Bosons at fillings 2/3, 2 and 6 of the lowest Landau level, with V₀ = 1, V₂ = 0.5 and V₆ = 0.1

Spinless bosons on the infinite plane are confined to the lowest Landau level, with ν particles per flux quantum. A pair with relative angular momentum m costs Vₘ, with V₀ = 1, V₂ = 0.5 and V₆ = 0.1, and all others zero. We bound e, the least energy per particle, in this projected model.

Bounds are rounded outwards: lower ones down, and upper ones (the trial states' energies) up. Gaps and percentages come from the printed numbers.

The guiding centres Rⱼ have a structure factor s = ⟨|Σⱼ exp(ik·Rⱼ)|²⟩/N ≥ 0, averaged over angles and without the mean density's peak. Write x = k² and [f] = ∫s f exp(−x/2) dx. A particle has on average aₘ = 2ν − 2(−1)ᵐ + [Lₘ] ≥ 0 partners of relative angular momentum m, with Laguerre's Lₘ(x). The statistics make aₘ = 0 for odd m. With U = L₀ + 0.5L₂ + 0.1L₆ = 8/5 − (8/5)x + x² − (1/3)x³ + (1/16)x⁴ − (1/200)x⁵ + (1/7200)x⁶, e = ½ΣVₘaₘ = 1.6ν − 1.6 + [U]/2. Since s ≥ 0, any W ≤ U has [W] ≤ [U]. A certificate is a W whose moment the constraints bound from below. Interval arithmetic proves each inequality for all x > 0.

ν = 2/3.
W = −0.46L₁ + 0.172L₂ − 0.097L₃ + 0.013L₅ + 0.1L₆ = −0.272 − 0.258x + 1.511x²/2 − 2.033x³/6 + 1.565x⁴/24 − 0.613x⁵/120 + 0.1x⁶/720 ≤ U

x | 0.5 | 1 | 2 | 2.9 | 4 | 7 | 10 | 14.5
U | 1.012 | 0.724 | 0.582 | 0.718 | 1.316 | 7.434 | 16.16 | 21.24
W | −0.251 | −0.053 | 0.412 | 0.717 | 1.130 | 5.771 | 14.00 | 20.94

So [W] = 1.632 + 0.544ν + 0.172a₂ + 0.1a₆, and e ≥ −8/15 + 374/375 = 0.464.

ν = 2.
W = −0.4L₁ − 0.11L₃ + 0.07L₆ = −0.44 + 0.31x + 0.72x²/2 − 1.29x³/6 + 1.05x⁴/24 − 0.42x⁵/120 + 0.07x⁶/720 ≤ U

x | 0.5 | 1 | 2.6 | 4 | 7 | 10 | 15
U | 1.012 | 0.724 | 0.646 | 1.316 | 7.434 | 16.16 | 26.82
W | −0.219 | 0.055 | 0.634 | 0.814 | 3.282 | 8.382 | 24.04

So [W] = 1.16 + 0.88ν + 0.07a₆, and e ≥ 1.6 + 1.46 = 3.06.

ν = 6.
W = −0.41L₁ − 0.08L₃ − 0.01L₅ + 0.04L₆ = −0.46 + 0.46x + 0.26x²/2 − 0.62x³/6 + 0.55x⁴/24 − 0.23x⁵/120 + 0.04x⁶/720 ≤ U

x | 0.5 | 1 | 2 | 2.7 | 4 | 7 | 10 | 14.8
U | 1.012 | 0.724 | 0.582 | 0.667 | 1.316 | 7.434 | 16.16 | 24.22
W | −0.209 | 0.048 | 0.462 | 0.660 | 0.978 | 3.032 | 6.862 | 22.20

So [W] = 1.08 + 0.92ν + 0.04a₆, and e ≥ 8 + 3.3 = 11.3.

From above, a condensate with one vortex in each cell of area 2π has e = νΣU(G²) exp(−G²/2), over all reciprocal vectors. The triangular lattice's first shells, of six each, have G² = 4π/√3 times 1, 3 and 4, where U = 8.247, 1373 and 17030. The table sums all shells, unrounded, and its rectangular lattice is the best of 93 shapes tried. Laughlin's 1/p state has aₘ = 0 for m < p, so its energy is at most the largest that the constraints then allow.

State | ν = 2/3 | ν = 2 | ν = 6
triangular vortex lattice | 2.09 | 6.25 | 18.73
square vortex lattice | 1.84 | 5.52 | 16.54
rectangular vortex lattice, sides 1 : √3.75 | 1.48 | 4.42 | 13.26
domains of Laughlin's 1/2 and a vortex lattice | 1.63 (lattice at ν = 3/4) | 4.85 (lattice at ν = 9/4) | –

Optimized lower bounds follow, first from the pair constraints up to a given m, and last with one group of them left out.

Constraints | ν = 2/3 | ν = 2 | ν = 6 | Time
m ≤ 6 | 0.46 | 3.11 | 11.39 | 0.03 s
m ≤ 7 | 0.48 | 3.11 | 11.39 | 0.03 s
m ≤ 11 | 0.51 | 3.39 | 12.06 | 0.04 s
m ≤ 15 | 0.52 | 3.40 | 12.09 | 0.05 s
m ≤ 19 | 0.52 | 3.41 | 12.10 | 0.07 s
m ≤ 19 without the statistics' zeros | 0 | 1.59 | 7.99 | –
m ≤ 19 without aₘ ≥ 0 | 0.40 | 3.29 | 11.95 | –

With gaps relative to the best trial energy:
At ν = 2/3, 0.52 ≤ e ≤ 1.48 (65%).
At ν = 2, 3.41 ≤ e ≤ 4.42 (23%).
At ν = 6, 12.10 ≤ e ≤ 13.26 (8.7%).

The first amplitudes at the relaxations' optima are uncertified, and 0 means under 0.0005.

m | 0 | 2 | 4 | 6
ν = 2/3: aₘ with pair constraints | 0.83 | 0.45 | 8.35 | 0
in the best trial state | 1.87 | 1.98 | 5.00 | 0.82
ν = 2: aₘ with pair constraints | 4.49 | 4.68 | 18.67 | 0
in the best trial state | 5.62 | 5.95 | 15.00 | 2.45
ν = 6: aₘ with pair constraints | 15.43 | 17.57 | 49.13 | 0
in the best trial state | 16.85 | 17.84 | 45.00 | 7.35